A one-dimensional cluster ABCD with contact forces

The real line holds one particle A of mass 2, one particle B of mass 1, one particle C of mass 2 and one particle D of mass 3. H = Σpᵢ²/2mᵢ + Σgᵢⱼδ(xᵢ − xⱼ) over six pairs (ħ = 1), where g(AB) = −1, g(AC) = −4, g(AD) = −3, g(BC) = 1, g(BD) = −2 and g(CD) = −1. Is ABCD stable, and where is the bottom E of its spectrum?

Decimal bounds, including those on the margin of stability, are rounded outwards (lower ones down, upper ones up). Percentages come from the printed bounds.

A pair of reduced mass μ has the cusp exp(−κ|x|), with κ = −μg: κ(AB) = 1 × 2/3 = 2/3, κ(AC) = 4 × 1 = 4, κ(AD) = 3 × 6/5 = 18/5, κ(BC) = −1 × 2/3 = −2/3, κ(BD) = 2 × 3/4 = 3/2 and κ(CD) = 1 × 6/5 = 6/5. So AB is bound at −½ × 2/3 × 1 = −1/3, AC is bound at −½ × 4 × 4 = −8, AD is bound at −½ × 18/5 × 3 = −27/5, BD is bound at −½ × 3/2 × 2 = −3/2 and CD is bound at −½ × 6/5 × 1 = −3/5.

Hall–Post: the internal kinetic energy is the sum of the pairs' relative ones with weights (mᵢ + mⱼ)/8, and each weight divides that pair's energy. Dropping the BC repulsion leaves E ≥ −(1/3)/(3/8) − 8/(1/2) − (27/5)/(5/8) − (3/2)/(1/2) − (3/5)/(5/8) = −1327/45 ≥ −29.4889.

Barta: E is at least the least Hψ/ψ of any positive ψ. The product ψ of the six cusps cancels every δ, and decays in each gap at the rate a = Σκ of the pairs spanning it. With vᵢ = −∂ᵢ ln ψ/mᵢ, the twelve orderings up to reflection have
ordering | a | v | Hψ/ψ = −Σ½mv² | probability, rounded to sum to 1
ABCD | 124/15, 253/30, 63/10 | −62/15, −1/6, 16/15, 21/10 | −11183/450 | 0.0178
ABDC | 124/15, 253/30, 68/15 | −62/15, −1/6, 13/10, 34/15 | −11147/450 | 0.0248
ACBD | 124/15, 24/5, 63/10 | −62/15, 26/15, −3/2, 21/10 | −12523/450 | 0.0313
ACDB | 124/15, 24/5, 3/2 | −62/15, 26/15, 11/10, 3/2 | −10363/450 | 0.1314
ADBC | 124/15, 221/30, 68/15 | −62/15, 3/10, 17/6, 34/15 | −11867/450 | 0.0283
ADCB | 124/15, 221/30, 3/2 | −62/15, 3/10, 44/15, 3/2 | −12127/450 | 0.0856
BACD | 3/2, 253/30, 63/10 | −3/2, −52/15, 16/15, 21/10 | −9403/450 | 0.0981
BADC | 3/2, 253/30, 68/15 | −3/2, −52/15, 13/10, 34/15 | −9367/450 | 0.1364
BCAD | 3/2, 221/30, 63/10 | −3/2, −44/15, 8/15, 21/10 | −7483/450 | 0.1124
BDAC | 3/2, 24/5, 68/15 | −3/2, −11/10, 2/15, 34/15 | −3643/450 | 0.2396
CABD | 68/15, 24/5, 63/10 | −34/15, −2/15, −3/2, 21/10 | −5803/450 | 0.0571
CBAD | 68/15, 221/30, 63/10 | −34/15, −17/6, 8/15, 21/10 | −7223/450 | 0.0372
The least value, in ACBD, proves E ≥ −12523/450 ≥ −27.8289. The probabilities go as 1/Πa, and averaging with their unrounded values gives E ≤ −18.0384.

The v need not be a gradient. Squaring ∂ᵢ + mᵢvᵢ proves E ≥ −max Σ½mv² whenever the separation speeds of two neighbours, before and after their exchange, add up to at least −2g: 2 for AB, 8 for AC, 6 for AD, −2 for BC, 4 for BD and 2 for CD. The optimum rounds to this, with v reversed and negated in mirror images.
ordering | v | Σ½mv²
ABCD | −3.63, 0.04, 0.81, 1.86 | 19.0232
ABDC | −3.57, −0.39, 1.12, 2.07 | 18.98745
ACBD | −3.35, 1.34, −1.43, 1.81 | 18.9547
ACDB | −3.74, 1.04, 1.17, 1.93 | 18.985
ADBC | −3.47, 0.22, 2.71, 1.79 | 18.98965
ADCB | −3.56, 0.43, 2.3, 1.22 | 18.98515
BACD | −1.61, −3.28, 1.31, 1.86 | 18.95995
BADC | −1.9, −3.08, 1.03, 2.48 | 19.03315
BCAD | −1.52, −3.08, 0.33, 2.34 | 18.9639
BDAC | −2.41, −1.66, 0.23, 3.45 | 18.99285
CABD | −3.2, 0.11, −0.89, 2.36 | 19.00255
CBAD | −2.41, −2.85, 0.15, 2.46 | 18.96925
In BDAC, for instance, BD has 0.75 + 3.25 = 4 with DBAC, DA has 1.89 + 4.11 = 6 with BADC and AC has 3.22 + 4.78 = 8 with BDCA. Hence E ≥ −19.03315.

For an upper bound, let the rate in a gap depend freely on the two groups that it separates: a = 7.7 for A–BCD, 1.8 for B–ACD, 5.4 for C–ABD, 6.5 for D–ABC, 8.3 for AB–CD, 5.7 for AC–BD and 7.3 for AD–BC.
ordering | probability, rounded to sum to 1 | v | Σ½mv² | contacts Σga
ABCD | 0.0251 | −3.85, −0.6, 0.9, 13/6 | 22.85 | −7.7 + 8.3 − 6.5 = −5.9
ABDC | 0.0302 | −3.85, −0.6, 29/30, 2.7 | 23.69 | −7.7 − 16.6 − 5.4 = −29.7
ACBD | 0.0365 | −3.85, 1, −0.8, 13/6 | 23.18 | −30.8 + 5.7 − 13 = −38.1
ACDB | 0.1319 | −3.85, 1, 1.3, 1.8 | 19.98 | −30.8 − 5.7 − 3.6 = −40.1
ADBC | 0.0343 | −3.85, 2/15, 1.9, 2.7 | 23.94 | −23.1 − 14.6 + 5.4 = −32.3
ADCB | 0.1029 | −3.85, 2/15, 2.75, 1.8 | 24.03 | −23.1 − 7.3 + 1.8 = −28.6
BACD | 0.1073 | −1.8, −3.25, 0.9, 13/6 | 20.03 | −1.8 − 33.2 − 6.5 = −41.5
BADC | 0.1291 | −1.8, −3.25, 29/30, 2.7 | 20.87 | −1.8 − 24.9 − 5.4 = −32.1
BCAD | 0.1220 | −1.8, −2.75, 0.4, 13/6 | 16.38 | 1.8 − 29.2 − 19.5 = −46.9
BDAC | 0.1880 | −1.8, −1.3, 0.15, 2.7 | 11.47 | −3.6 − 17.1 − 21.6 = −42.3
CABD | 0.0521 | −2.7, −0.15, −0.8, 13/6 | 14.67 | −21.6 − 5.7 − 13 = −40.3
CBAD | 0.0406 | −2.7, −1.9, 0.4, 13/6 | 16.30 | 5.4 − 7.3 − 19.5 = −21.4
The unrounded entries give E ≤ −18.5239, and sums of 3, 8 and 24 such functions give −18.5855, −18.6485 and −18.6902 (0.73 s).

Against E ≤ −18.6902, relative gaps are 58% for Hall–Post, 49% for Barta and 1.6% for the unrounded v, whose bound is −18.9870 (20 ms). Dropping the BC repulsion lowers that to −20.258. Uncertified, the optimum's multipliers (and the trial state) give probability 0.142 (0.170) to BDAC, 0.131 (0.132) to ACDB and 0.130 (0.128) to BADC, the trial state's three likeliest orderings, while ⟨δ⟩ is 1.47 (1.46) for AB, 4.48 (4.42) for AC, 4.41 (4.29) for AD, 1.04 (1.17) for BC, 1.71 (1.69) for BD and 3.00 (3.16) for CD.

The same bound on the fragments gives thresholds of at least −17.0940 for B + ACD, −19/2 for AC + BD, at least −8.3929 for C + ABD, at least −8.0167 for D + ABC, −27/5 for AD + BC, at least −1.7323 for A + BCD and −14/15 for AB + CD. So ABCD is stable, by at least 1.5962, or about 8.5% of |E|.